# Squares that vanish on the high-spin state: the three half-filled orbitals of CoOH⁻ with its O–H bond stretched to 1.10 Å, taken as a quartet

CoOH⁻, with its O–H bond stretched from 0.96 to 1.10 Å. It lies in the xy plane. We keep 3 electrons in 3 localized ROHF/def2-SVP orbitals of the quartet, and freeze the other 34. Half filled in the mean field: 1 = dxy(Co), 2 = d(Co), 3 = d′(Co).

H = Σ h_pq E_pq + ½ Σ (pq|rs) (E_pq E_rs − δ_qr E_ps), where E_pq = a†_p↑ a_q↑ + a†_p↓ a_q↓. It is defined by these rounded integrals, in millihartree, with h_pq = h_qp and (pq|rs) = (qp|rs) = (rs|pq). Any others are zero.
h11 = −2252, h22 = −2218, h33 = −2122, h12 = −1, h13 = −1, h23 = 1
(11|11) = 986, (11|22) = 928, (11|33) = 891, (22|22) = 965, (22|33) = 877, (33|33) = 957
(12|12) = 24, (13|13) = 41, (23|23) = 44
(11|13) = 1, (11|23) = 5, (22|23) = −10, (33|13) = 1, (33|23) = −10
(12|13) = −8

Proved bounds are rounded outwards. Means, estimates and other approximate numbers below are rounded one at a time, so a list of them can miss its exact total in the last digit, and one that shows as zero may just be small.

The determinant |↑↑↑⟩, with every spin up, is the only one with its spin, so it is an exact eigenstate. Its energy is E₀ = −2252 − 2218 − 2122 + 928 + 891 + 877 − 24 − 41 − 44 = −4005. Is it the lowest state of 3 electrons, and by how much? The aim is to decide that by writing H − E₀ as a sum of squares |A|² = A†A with nothing left over.

Diagonalizing in floating point finds no lower state, so try to prove that there is none.

## Which squares can appear

The squares must add up to zero in this state, so each A must annihilate it. Write E12 for E_pq with p = 1 and q = 2, n1 = E11 and T12 = E12 + E21. The state has no singlet pair to remove and no room to add one, so P_pp = a_p↓ a_p↑ and P_pq = a_q↓ a_p↑ + a_p↓ a_q↑ annihilate it, and so do their adjoints. No electron can move either, so E_pq − δ_pq annihilates it too. Operators that remove a triplet pair don't, so the repulsion of triplet pairs has to be disposed of in some other way. Between the pairs pq and rs it is (pr|qs) − (ps|qr), with the lower triangle
12: 904
13: 13, 850
23: 0, 0, 833

## Cancelling the triplet repulsion

Each electron has two partners, so for any symmetric matrix λ we may subtract λ(1) + λ(2) from the repulsion of every pair if we add 2 λ to h. With three orbitals, λ has just as many elements as the triplet matrix, and cancels it exactly. The diagonal needs λ_pp + λ_qq = (pp|qq) − (pq|pq), and the rest λ_pq = (pq|rr) − (pr|rq), where r is the third orbital:
λ11 = 460.5, λ22 = 443.5, λ33 = 389.5, λ23 = 13

What remains is H − E₀ = Σ M_xy P_x†P_y + f. Between the pairs pq and rs, M is half of (pr|qs) + (ps|qr) for the shifted repulsion:
P11: 65
P22: 24, 78
P33: 41, 44, 178
P12: 0, 0, 0, 24
P13: 1, 0, 1, −8, 41
P23: −8, −23, −23, 0, 0, 44
The one-electron part f vanishes in the high-spin state. With its highest level taken as zero, it is
f = 12 − 12 n3 − T12 − T13 + 27 T23

## Paying for the one-electron part

Let N_s = Σ |P_pp|² + ½ Σ_{p<q} |P_pq|² count the singlet pairs. It equals (3.75 − S(S + 1))/2 for total spin S, and so does the same sum for the adjoints. Call the margin of a matrix the largest γ for which its quadratic form is still a sum of squares after subtracting γ N_s. It is the lowest eigenvalue between normalized pairs, which we round down and check exactly. M has the margin 41.4, but f favours pairing the electrons in its lowest eigenvectors, and has to be paid for first.

The squares of the adjoints supply one-electron terms. For different p, q and r,
P_pp P_pp† − P_pp† P_pp = 1 − n_p
P_pq P_pq† − P_pq† P_pq = 2 − n_p − n_q
P_pq P_pp† − P_pp† P_pq = −E_pq
P_rq P_rp† − P_rp† P_rq = −E_pq
So look for a symmetric Q with Σ Q_xy (P_y P_x† − P_x† P_y) = f, up to a multiple of the fixed number of electrons. Then what remains is Σ Q_xy P_y P_x† + Σ (M − Q)_xy P_x†P_y. The simplest solution pays for each level with its own P_pp, and for each hop with the P_pp of the lower of its two orbitals:
Q(P33, P33) = 12, Q(P11, P12) = 1, Q(P33, P13) = 1, Q(P33, P23) = −27
Q has the margin −32.7 and M − Q has 38.5, so H − E₀ ≥ 5.8 N_s.

There are more unknowns than equations, so the other pairs can share the load. A numerical search for the largest total margin reaches about 41.5 (computed, not proved), and its rounded Q is
Q(P11, P11) = 4, Q(P22, P22) = 10, Q(P33, P33) = 5, Q(P12, P12) = 3, Q(P13, P13) = 20, Q(P23, P23) = 14, Q(P11, P22) = 2, Q(P11, P13) = 1, Q(P22, P33) = 6, Q(P22, P23) = −11, Q(P33, P23) = −8, Q(P12, P13) = −8, Q(P13, P23) = 1
Q has the margin −0.6 and M − Q has 40.9, so H − E₀ ≥ 40.3 N_s.

## Result

So it is proved that the multiplet with S = 3/2 is the only ground state of this Hamiltonian, as Hund's first rule would suggest, with the energy −4005 exactly, and that every other spin lies above it by at least the amount in the table. Only these orbitals take part, and they were optimized for one spin, so this doesn't settle the molecule's own spin.
The last column comes from diagonalizing in floating point, and isn't part of the proof.

| S | N_s | lower bound on its energy minus E₀ | computed |
| --- | --- | --- | --- |
| 1/2 | 1.5 | 60.45 | 75.3 |

# The same method for the three half-filled orbitals of CoOH⁻ with its O–H bond stretched to 1.55 Å, taken as a quartet

CoOH⁻, with its O–H bond stretched from 0.96 to 1.55 Å. It lies in the xy plane. We keep 3 electrons in 3 localized ROHF/def2-SVP orbitals of the quartet, and freeze the other 34. Half filled in the mean field: 1 = dxy(Co), 2 = d(Co), 3 = dz²(Co).

H = Σ h_pq E_pq + ½ Σ (pq|rs) (E_pq E_rs − δ_qr E_ps), where E_pq = a†_p↑ a_q↑ + a†_p↓ a_q↓. It is defined by these rounded integrals, in millihartree, with h_pq = h_qp and (pq|rs) = (qp|rs) = (rs|pq). Any others are zero.
h11 = −2258, h22 = −2228, h33 = −2133, h12 = −2, h13 = −5, h23 = 1
(11|11) = 981, (11|22) = 927, (11|33) = 889, (22|22) = 966, (22|33) = 878, (33|33) = 959
(12|12) = 23, (13|13) = 41, (23|23) = 44
(11|12) = 1, (11|13) = 3, (11|23) = 5, (22|12) = 1, (22|13) = 2, (22|23) = −10, (33|12) = 1, (33|13) = 2, (33|23) = −9
(12|13) = −7

The determinant |↑↑↑⟩, with every spin up, is the only one with its spin, so it is an exact eigenstate. Its energy is E₀ = −2258 − 2228 − 2133 + 927 + 889 + 878 − 23 − 41 − 44 = −4033. Is it the lowest state of 3 electrons, and by how much? The aim is to decide that by writing H − E₀ as a sum of squares |A|² = A†A with nothing left over.

Diagonalizing in floating point finds no lower state, so try to prove that there is none.

## Which squares can appear

The state has no singlet pair to remove and no room to add one, so P_pp = a_p↓ a_p↑ and P_pq = a_q↓ a_p↑ + a_p↓ a_q↑ annihilate it, and so do their adjoints. Operators that remove a triplet pair don't, so the repulsion of triplet pairs has to be disposed of in some other way. Between the pairs pq and rs it is (pr|qs) − (ps|qr), with the lower triangle
12: 904
13: 12, 848
23: −2, 1, 834

## Cancelling the triplet repulsion

Each electron has two partners, so for any symmetric matrix λ we may subtract λ(1) + λ(2) from the repulsion of every pair if we add 2 λ to h. The diagonal needs λ_pp + λ_qq = (pp|qq) − (pq|pq), and the rest λ_pq = (pq|rr) − (pr|rq), where r is the third orbital:
λ11 = 459, λ22 = 445, λ33 = 389, λ12 = 1, λ13 = 2, λ23 = 12

What remains is H − E₀ = Σ M_xy P_x†P_y + f. Between the pairs pq and rs, M is half of (pr|qs) + (ps|qr) for the shifted repulsion:
P11: 63
P22: 23, 76
P33: 41, 44, 181
P12: 0, 0, 0, 23
P13: 1, 0, 0, −7, 41
P23: −7, −22, −21, 0, 0, 44
The one-electron part f vanishes in the high-spin state. With its highest level taken as zero, it is
f = 19 − 2 n1 − 17 n3 − T13 + 25 T23

## Paying for the one-electron part

Let N_s = Σ |P_pp|² + ½ Σ_{p<q} |P_pq|² count the singlet pairs. It equals (3.75 − S(S + 1))/2 for total spin S, and so does the same sum for the adjoints. M has the margin 40.9, but f favours pairing the electrons in its lowest eigenvectors, and has to be paid for first.

The simplest solution pays for each level with its own P_pp, and for each hop with the P_pp of the lower of its two orbitals:
Q(P11, P11) = 2, Q(P33, P33) = 17, Q(P33, P13) = 1, Q(P33, P23) = −25
Q has the margin −27.9 and M − Q has 38.3, so H − E₀ ≥ 10.4 N_s.

A numerical search for the largest total margin reaches about 40.9 (computed, not proved), and its rounded Q is
Q(P11, P11) = 2, Q(P22, P22) = 7, Q(P33, P33) = 7, Q(P12, P12) = 3, Q(P13, P13) = 20, Q(P23, P23) = 13, Q(P11, P22) = 1, Q(P11, P13) = 1, Q(P22, P33) = 6, Q(P22, P23) = −9, Q(P33, P23) = −9, Q(P12, P13) = −7
Q has the margin 0 and M − Q has 40, so H − E₀ ≥ 40 N_s.

## Result

So it is proved that the multiplet with S = 3/2 is the only ground state of this Hamiltonian, as Hund's first rule would suggest, with the energy −4033 exactly, and that every other spin lies above it by at least the amount in the table. Only these orbitals take part, and they were optimized for one spin, so this doesn't settle the molecule's own spin.
The last column comes from diagonalizing in floating point, and isn't part of the proof.

| S | N_s | lower bound on its energy minus E₀ | computed |
| --- | --- | --- | --- |
| 1/2 | 1.5 | 60 | 74.5 |

# The same method for the three half-filled orbitals of CoOH⁻ with its O–H bond stretched to 2.30 Å, taken as a quartet

CoOH⁻, with its O–H bond stretched from 0.96 to 2.30 Å. It lies in the xy plane. Bond lengths in Å: Co–O 1.80. We keep 3 electrons in 3 localized ROHF/def2-SVP orbitals of the quartet, and freeze the other 34. Half filled in the mean field: 1 = d(Co), 2 = d′(Co), 3 = dz²(Co).

H = Σ h_pq E_pq + ½ Σ (pq|rs) (E_pq E_rs − δ_qr E_ps), where E_pq = a†_p↑ a_q↑ + a†_p↓ a_q↓. It is defined by these rounded integrals, in millihartree, with h_pq = h_qp and (pq|rs) = (qp|rs) = (rs|pq). Any others are zero.
h11 = −2269, h22 = −2257, h33 = −2161, h12 = −3, h13 = −11, h23 = 2
(11|11) = 965, (11|22) = 922, (11|33) = 881, (22|22) = 967, (22|33) = 880, (33|33) = 962
(12|12) = 22, (13|13) = 42, (23|23) = 44
(11|12) = 2, (11|13) = 6, (11|23) = 4, (22|12) = 2, (22|13) = 5, (22|23) = −8, (33|12) = 2, (33|13) = 6, (33|23) = −8
(12|13) = −6

The determinant |↑↑↑⟩, with every spin up, is the only one with its spin, so it is an exact eigenstate. Its energy is E₀ = −2269 − 2257 − 2161 + 922 + 881 + 880 − 22 − 42 − 44 = −4112. Is it the lowest state of 3 electrons, and by how much? The aim is to decide that by writing H − E₀ as a sum of squares |A|² = A†A with nothing left over.

Diagonalizing in floating point finds no lower state, so try to prove that there is none.

## Which squares can appear

The state has no singlet pair to remove and no room to add one, so P_pp = a_p↓ a_p↑ and P_pq = a_q↓ a_p↑ + a_p↓ a_q↑ annihilate it, and so do their adjoints. Operators that remove a triplet pair don't, so the repulsion of triplet pairs has to be disposed of in some other way. Between the pairs pq and rs it is (pr|qs) − (ps|qr), with the lower triangle
12: 900
13: 10, 839
23: −5, 2, 836

## Cancelling the triplet repulsion

Each electron has two partners, so for any symmetric matrix λ we may subtract λ(1) + λ(2) from the repulsion of every pair if we add 2 λ to h. The diagonal needs λ_pp + λ_qq = (pp|qq) − (pq|pq), and the rest λ_pq = (pq|rr) − (pr|rq), where r is the third orbital:
λ11 = 451.5, λ22 = 448.5, λ33 = 387.5, λ12 = 2, λ13 = 5, λ23 = 10

What remains is H − E₀ = Σ M_xy P_x†P_y + f. Between the pairs pq and rs, M is half of (pr|qs) + (ps|qr) for the shifted repulsion:
P11: 62
P22: 22, 70
P33: 42, 44, 187
P12: 0, 0, 0, 22
P13: 1, 0, 1, −6, 42
P23: −6, −18, −18, 0, 0, 44
The one-electron part f vanishes in the high-spin state. With its highest level taken as zero, it is
f = 32 − 6 n1 − 26 n3 + T12 − T13 + 22 T23

## Paying for the one-electron part

Let N_s = Σ |P_pp|² + ½ Σ_{p<q} |P_pq|² count the singlet pairs. It equals (3.75 − S(S + 1))/2 for total spin S, and so does the same sum for the adjoints. M has the margin 40.4, but f favours pairing the electrons in its lowest eigenvectors, and has to be paid for first.

The simplest solution pays for each level with its own P_pp, and for each hop with the P_pp of the lower of its two orbitals:
Q(P11, P11) = 6, Q(P33, P33) = 26, Q(P11, P12) = −1, Q(P33, P13) = 1, Q(P33, P23) = −22
Q has the margin −20.8 and M − Q has 37.5, so H − E₀ ≥ 16.7 N_s.

A numerical search for the largest total margin reaches about 40.5 (computed, not proved), and its rounded Q is
Q(P22, P22) = 2, Q(P33, P33) = 10, Q(P12, P12) = 2, Q(P13, P13) = 20, Q(P23, P23) = 12, Q(P22, P33) = 5, Q(P22, P23) = −5, Q(P33, P13) = 1, Q(P33, P23) = −11, Q(P12, P13) = −6, Q(P13, P23) = −1
Q has the margin −0.6 and M − Q has 40, so H − E₀ ≥ 39.4 N_s.

## Result

So it is proved that the multiplet with S = 3/2 is the only ground state of this Hamiltonian, as Hund's first rule would suggest, with the energy −4112 exactly, and that every other spin lies above it by at least the amount in the table. Only these orbitals take part, and they were optimized for one spin, so this doesn't settle the molecule's own spin.
The last column comes from diagonalizing in floating point, and isn't part of the proof.

| S | N_s | lower bound on its energy minus E₀ | computed |
| --- | --- | --- | --- |
| 1/2 | 1.5 | 59.1 | 75.4 |

# The same method for one Si–H σ bond and one unpaired electron of the radical F[SiH]F

The radical F₂HSi (SMILES F[SiH]F, with its heavy atoms numbered from the left). Bond lengths in Å: Si–H 1.44. We keep 3 electrons in 3 localized ROHF/cc-pVDZ orbitals of the doublet, and freeze the other 30. Filled in the mean field: 1 = σ(Si–H). Half filled: 2 = sp(Si). Empty: 3 = σ*(Si–H).

H = Σ h_pq E_pq + ½ Σ (pq|rs) (E_pq E_rs − δ_qr E_ps), where E_pq = a†_p↑ a_q↑ + a†_p↓ a_q↓. It is defined by these rounded integrals, in units of 10 millihartree, with h_pq = h_qp and (pq|rs) = (qp|rs) = (rs|pq). Any others are zero.
h11 = −153, h22 = −101, h33 = −74, h12 = 1, h13 = 2, h23 = −10
(11|11) = 59, (11|22) = 32, (11|33) = 49, (22|22) = 46, (22|33) = 33, (33|33) = 45
(12|12) = 4, (13|13) = 10, (23|23) = 4
(11|12) = −6, (11|13) = −5, (11|23) = 7, (22|12) = 5, (22|13) = 3, (22|23) = −1, (33|12) = −4, (33|13) = −4, (33|23) = 4
(12|13) = 4, (12|23) = −1, (13|23) = −3

The determinant |↑↑↑⟩, with every spin up, is the only one with its spin, so it is an exact eigenstate. Its energy is E₀ = −153 − 101 − 74 + 32 + 49 + 33 − 4 − 10 − 4 = −232. Is it the lowest state of 3 electrons, and by how much? The aim is to decide that by writing H − E₀ as a sum of squares |A|² = A†A with nothing left over.

Let E be the lowest energy. Diagonalizing in floating point puts it below E₀, so first prove that.

## A trial state

H is small enough to diagonalize numerically, so we use the ground state and its energy to choose a short trial state, allowing up to seven configurations and 26 determinants in all. For an upper bound, mix these configurations, where |2↑0⟩ means a†_1↑ a†_1↓ a†_2↑ acting on the vacuum, and so on:
φ1 = |2↑0⟩
φ2 = |0↑2⟩
The determinant |2↑0⟩ has the energy −2·153 − 101 + 59 + 2·32 − 4 = −288. By the Slater–Condon rules, the lower triangle of ⟨φi|H + 288|φj⟩ is
φ1: 0
φ2: 10, 146
Take ψ = 10 φ1 − φ2. Then ⟨ψ|H + 288|ψ⟩ = −54 and ⟨ψ|ψ⟩ = 101, so E ≤ −288 − 54/101 ≤ −288.53.

That is at least 56.53 below E₀, so the high-spin state isn't the ground state, and something must be left over. The same squares will then bound how much lower the other spins can be.

## Which squares can appear

The state has no singlet pair to remove and no room to add one, so P_pp = a_p↓ a_p↑ and P_pq = a_q↓ a_p↑ + a_p↓ a_q↑ annihilate it, and so do their adjoints. Operators that remove a triplet pair don't, so the repulsion of triplet pairs has to be disposed of in some other way. Between the pairs pq and rs it is (pr|qs) − (ps|qr), with the lower triangle
12: 28
13: 3, 39
23: −4, −1, 29

## Cancelling the triplet repulsion

Each electron has two partners, so for any symmetric matrix λ we may subtract λ(1) + λ(2) from the repulsion of every pair if we add 2 λ to h. The diagonal needs λ_pp + λ_qq = (pp|qq) − (pq|pq), and the rest λ_pq = (pq|rr) − (pr|rq), where r is the third orbital:
λ11 = 19, λ22 = 9, λ33 = 20, λ12 = −1, λ13 = 4, λ23 = 3

What remains is H − E₀ = Σ M_xy P_x†P_y + f. Between the pairs pq and rs, M is half of (pr|qs) + (ps|qr) for the shifted repulsion:
P11: 21
P22: 4, 28
P33: 10, 4, 5
P12: −5, 6, −3, 4
P13: −9, −1, −8, 4, 10
P23: 4, −4, 1, −1, −3, 4
The one-electron part f vanishes in the high-spin state. With its highest level taken as zero, it is
f = 130 − 81 n1 − 49 n2 − T12 + 10 T13 − 4 T23

## Paying for the one-electron part

Let N_s = Σ |P_pp|² + ½ Σ_{p<q} |P_pq|² count the singlet pairs. It equals (3.75 − S(S + 1))/2 for total spin S, and so does the same sum for the adjoints. M has the margin −2.16, but f favours pairing the electrons in its lowest eigenvectors, and has to be paid for first.

The simplest solution pays for each level with its own P_pp, and for each hop with the P_pp of the lower of its two orbitals:
Q(P11, P11) = 81, Q(P22, P22) = 49, Q(P11, P12) = 1, Q(P11, P13) = −10, Q(P22, P23) = 4
Q has the margin −2.43 and M − Q has −63.66, so H − E₀ ≥ −66.09 N_s.

A numerical search for the largest total margin reaches about −38.19 (computed, not proved), and its rounded Q is
Q(P11, P11) = 58.7, Q(P22, P22) = 28.2, Q(P33, P33) = 0.6, Q(P12, P12) = 23, Q(P13, P13) = 1.6, Q(P23, P23) = 0.1, Q(P11, P22) = 3.8, Q(P11, P33) = 5.8, Q(P11, P12) = −4.8, Q(P11, P13) = −8.4, Q(P11, P23) = 2.8, Q(P22, P33) = 0.1, Q(P22, P12) = 6.3, Q(P33, P12) = −1.3, Q(P33, P13) = −0.9, Q(P33, P23) = 0.3, Q(P12, P13) = 3.7, Q(P12, P23) = −0.7, Q(P13, P23) = −0.5
Q has the margin −0.15 and M − Q has −38.19, so H − E₀ ≥ −38.34 N_s.

## Result

So it is proved that the ground state of this Hamiltonian lies between 56.53 and 57.51 below the high-spin state, and that each spin obeys the bound in the table.
The last column comes from diagonalizing in floating point, and isn't part of the proof.

| S | N_s | lower bound on its energy minus E₀ | computed |
| --- | --- | --- | --- |
| 1/2 | 1.5 | −57.51 | −56.96 |

# The same method for the four half-filled orbitals of Cr(NO)H₂⁻ with its Cr–H5 bond stretched to 1.90 Å, taken as a quintet

Cr(NO)H₂⁻, trigonal planar at the metal, with its Cr–H5 bond stretched from 1.65 to 1.90 Å. It lies in the xy plane. Bond lengths in Å: N–O 1.17. We keep 4 electrons in 4 localized ROHF/def2-SVP orbitals of the quintet, and freeze the other 38. Half filled in the mean field: 1 = dyz(Cr), 2 = dz²(Cr), 3 = dxz(Cr), 4 = dx²−y²(Cr). Only the repulsion integrals that round to at least 3 millihartree in size are kept, and the mean field of the others is included in h.

H = Σ h_pq E_pq + ½ Σ (pq|rs) (E_pq E_rs − δ_qr E_ps), where E_pq = a†_p↑ a_q↑ + a†_p↓ a_q↓. It is defined by these rounded integrals, in millihartree, with h_pq = h_qp and (pq|rs) = (qp|rs) = (rs|pq). Any others are zero.
h11 = −2260, h22 = −2272, h33 = −2339, h44 = −2241, h24 = 27
(11|11) = 715, (11|22) = 682, (11|33) = 692, (11|44) = 676, (22|22) = 733, (22|33) = 719, (22|44) = 672, (33|33) = 788, (33|44) = 707, (44|44) = 748
(12|12) = 21, (13|13) = 28, (14|14) = 26, (23|23) = 21, (24|24) = 31, (34|34) = 30
(11|24) = 5, (22|24) = −10, (33|24) = −23, (44|24) = −10
(12|14) = −8, (23|34) = 7

The determinant |↑↑↑↑⟩, with every spin up, is the only one with its spin, so it is an exact eigenstate. Its energy is E₀ = −2260 − 2272 − 2339 − 2241 + 682 + 692 + 676 + 719 + 672 + 707 − 21 − 28 − 26 − 21 − 31 − 30 = −5121. Is it the lowest state of 4 electrons, and by how much? The aim is to decide that by writing H − E₀ as a sum of squares |A|² = A†A with nothing left over.

Diagonalizing in floating point finds no lower state, so try to prove that there is none.

## Which squares can appear

The state has no singlet pair to remove and no room to add one, so P_pp = a_p↓ a_p↑ and P_pq = a_q↓ a_p↑ + a_p↓ a_q↑ annihilate it, and so do their adjoints. Operators that remove a triplet pair don't, so the repulsion of triplet pairs has to be disposed of in some other way. Between the pairs pq and rs it is (pr|qs) − (ps|qr), with the lower triangle
12: 661
13: 0, 664
14: 13, 0, 650
23: 0, 0, 0, 698
24: 0, 0, 0, 0, 641
34: 0, 0, 0, 30, 0, 677

## Cancelling the triplet repulsion

Each electron has three partners, so for any symmetric matrix λ we may subtract λ(1) + λ(2) from the repulsion of every pair if we add 3 λ to h. The least-squares choice is λ = (v − tr v/6)/2, where v_pq = Σ_r ((pq|rr) − (pr|rq)) is the mean field. Rounded, it is
λ11 = 322, λ22 = 335, λ33 = 354, λ44 = 319, λ24 = −9

That leaves a much smaller triplet repulsion w,
12: 4
13: 0, −12
14: 22, 0, 9
23: 0, 0, 0, 9
24: 0, 0, 0, 0, −13
34: 0, 0, 0, 21, 0, 4
Take w_pq,rs to be antisymmetric in p, q and in r, s. Up to one-electron terms, this repulsion is ¼ Σ w_pq,rs (E_rp − δ_rp)†(E_qs − δ_qs), summed over all four indices, which is a quadratic form in operators that annihilate the state. Its lowest eigenvalue is at least −7.8, so it becomes a sum of squares when 7.8 Σ |E_pq − δ_pq|² is added. That sum is four times the number of singlet pairs, so 31.2 comes off the energy of every singlet pair. The one-electron terms, ¾ Σ w_pr,qr E_pq, are 0.75 n1 + 0.75 n3 + 0.75 T24, and they join h.

What remains is H − E₀ ≥ Σ M_xy P_x†P_y + f. Between the pairs pq and rs, M is half of (pr|qs) + (ps|qr) for the shifted repulsion, less 31.2 on the diagonal for each P_pp and 15.6 for each P_pq, as those have the squared norm 2:
P11: 39.8
P22: 21, 31.8
P33: 28, 21, 48.8
P44: 26, 31, 30, 78.8
P12: 0, 0, 0, 0, 7.4
P13: 0, 0, 0, 0, 0, 6.4
P14: 0, 0, 0, 0, 3, 0, 14.9
P23: 0, 0, 0, 0, 0, 0, 0, 9.9
P24: −8, −1, 7, −1, 0, 0, 0, 0, 8.9
P34: 0, 0, 0, 0, 0, 0, 0, −3.5, 0, 16.4
The one-electron part f vanishes in the high-spin state. With its highest level taken as zero, it is
f = 52.5 − 26.25 n1 − 9.25 n3 − 17 n4 + 0.75 T24

## Paying for the one-electron part

Let N_s = Σ |P_pp|² + ½ Σ_{p<q} |P_pq|² count the singlet pairs. It equals (6 − S(S + 1))/2 for total spin S, and so does the same sum for the adjoints. M has the margin 1.7, but f favours pairing the electrons in its lowest eigenvectors, and has to be paid for first.

The simplest solution pays for each level with its own P_pp, and for each hop with the P_pp of the lower of its two orbitals:
Q(P11, P11) = 26.25, Q(P33, P33) = 9.25, Q(P44, P44) = 17, Q(P44, P24) = −0.75
Q has the margin −0.1 and M − Q has −12.7, so H − E₀ ≥ −12.8 N_s.

A numerical search for the largest total margin reaches about 1.7 (computed, not proved), and its rounded Q is
Q(P11, P11) = 10, Q(P22, P22) = 0.75, Q(P33, P33) = 2, Q(P44, P44) = 0.75, Q(P13, P13) = 6, Q(P14, P14) = 13, Q(P24, P24) = 2, Q(P34, P34) = 4, Q(P11, P33) = 3, Q(P11, P24) = −4, Q(P22, P24) = 0.25, Q(P33, P24) = −1, Q(P23, P34) = −1
Q has the margin −0.5 and M − Q has 0.8, so H − E₀ ≥ 0.3 N_s.

## Result

So it is proved that the multiplet with S = 2 is the only ground state of this Hamiltonian, as Hund's first rule would suggest, with the energy −5121 exactly, and that every other spin lies above it by at least the amount in the table. Only these orbitals take part, and they were optimized for one spin, so this doesn't settle the molecule's own spin.
The last column comes from diagonalizing in floating point, and isn't part of the proof.

| S | N_s | lower bound on its energy minus E₀ | computed |
| --- | --- | --- | --- |
| 1 | 2 | 0.6 | 78.9 |
| 0 | 3 | 0.9 | 115.2 |